Casimir bounds for Fe₆ as a sulfide-bridged octahedron

Sites 1, 3, 4, 6 are Fe²⁺ (s = 2); sites 2, 5 are Fe³⁺ (s = 5/2). H = Σ J Sᵢ·Sⱼ over 12 bonds (model values, cm⁻¹):
J = 200 on 1–2, 1–5, 2–3, 2–4, 2–6, 3–5, 4–5, 5–6
J = 50 on 1–3, 1–6, 3–4, 4–6
Bound E₀, the lowest of its 22,500 energies, by splitting H into solvable pieces.

Bounds are rounded outwards (lower ones down, upper ones up). Gaps come from the printed bounds.

If H is a sum of pieces, E₀ is at least the sum of their lowest eigenvalues. S(A) sums the spins on the sites A, so S(A)² = Σ s(s+1) + 2Σ Sᵢ·Sⱼ. Two such spins of sizes a and b, coupled to c (written a ⊗ b → c), have S(A)·S(B) = [c(c+1) − a(a+1) − b(b+1)]/2. Images are under the 16 symmetries generated by (3 6), (2 5) and (1 3)(4 6).

Minimizing each bond, E₀ ≥ −8×200×2×(5/2 + 1) − 4×50×2×(2 + 1) = −12400. That would need S₁·S(2,3,5,6) = −2×7 − 2×6 = −26, below its minimum −20.

A star is a site with some of its neighbours. A linear program shares the couplings among stars:
  25 S₁·S(2,3,5,6) ≥ −25×2×(9 + 1) = −500; likewise S₃·S(1,2,4,5), S₄·S(2,3,5,6) and S₆·S(1,2,4,5)
  175 S₂·S(1,3,4,6) ≥ −175×(5/2)×(8 + 1) = −3937.5; likewise S₅·S(1,3,4,6)
Pairs in several pieces get their full J: 175 + 25 = 200 on 1–2; 2×25 = 50 on 1–3 (and pairs equivalent by symmetry). So E₀ ≥ −4×500 − 2×3937.5 = −9875. No weights do better: ⟨Sᵢ·Sⱼ⟩ = −5.625 on 1–2, 1–5, 2–3, 2–4, 2–6, 3–5, 4–5, 5–6; −4.375 on 1–3, 1–6, 3–4, 4–6 obeys all such inequalities at this energy. But it makes S(1,2,3)² = 20.75 + 2×(−2×5.625 − 4.375) = −10.5, below its minimum 0.75.

Adding triangles:
  150 S₂·S(1,3,4,6) ≥ −150×(5/2)×(8 + 1) = −3375; likewise S₅·S(1,3,4,6)
  12.5 S(1,2,3)² ≥ 12.5×(1/2)×(3/2) = 9.375 [8 images]
Pairs in several pieces get their full J: 150 + 2×25 = 200 on 1–2; 2×25 = 50 on 1–3 (and pairs equivalent by symmetry). Subtract the squares' s(s+1) terms, 100×8.75 + 200×6 = 2075. So E₀ ≥ −2×3375 + 8×9.375 − 2075 = −8750. Bicliques such as S(1,4)·S(2,3,5,6) gain nothing.

S(A)², S(B)² and S(A)·S(B) commute, so mixed pieces are solvable too, bonded or not:
  200 S₂·S(1,3,4,6) + 12.5 S(1,3,4,6)² is least at 5/2 ⊗ 8 → 11/2: 200×(−22.5) + 12.5×72 = −3600 [2 images]
  −50 S₁·S₄ ≥ −50×2×2 = −200; likewise S₃·S₆
Pairs in several pieces get their full J: 2×25 = 50 on 1–3; 2×25 − 50 = 0 on 1–4 (and pairs equivalent by symmetry). Subtract the squares' s(s+1) terms, 100×6 = 600. So E₀ ≥ −2×3600 − 2×200 − 600 = −8200.

Any state's mean energy bounds E₀ from above. A collinear state with 2, 5 down frustrates 1–3, 1–6, 3–4, 4–6 and gives −8×1000 + 4×200 = −7200. In a coupled state Sᵢ acts as gᵢS(A) (projection theorem), with g = 1 at first. Joining A to B adds the energy K times the product S(A)·S(B), where K = Σ J gᵢgⱼ over the bonds between them:
  Align S(1,3,4,6) to 8: g = 1/4, inner bonds 4×50×4 = 800.
  Align S(2,5) to 5: g = 1/2.
  S(1,3,4,6) with S(2,5), 8 ⊗ 5 → 3: product (12 − 72 − 30)/2 = −45, K = 8×200×(1/4)×(1/2) = 200, energy −9000.
So E₀ ≤ 800 − 9000 = −8200, with S = 3.

method | certified E₀ | relative gap to −8200.0
12 bonds | ≥ −12400.0 | 51%
+ 66 stars | ≥ −9875.0 | 20%
+ 8 triangles | ≥ −8750.0 | 6.7%
+ 30 bicliques | ≥ −8750.0 | 6.7%
4 pieces as above | ≥ −8200.0 | 0
SDP, ⟨O†O⟩ ≥ 0 for O linear in the spins (4 moments, <0.1 s) | ≥ −10393.2 | 27%
SDP, O quadratic (24 moments, <0.1 s) | ≥ −8200.01 | <0.001%
collinear | ≤ −7200.0 | 12%
coupled | ≤ −8200.0 | 0

The bounds meet: E₀ = −8200 cm⁻¹ exactly, and the coupled state minimizes every piece of the last split at once.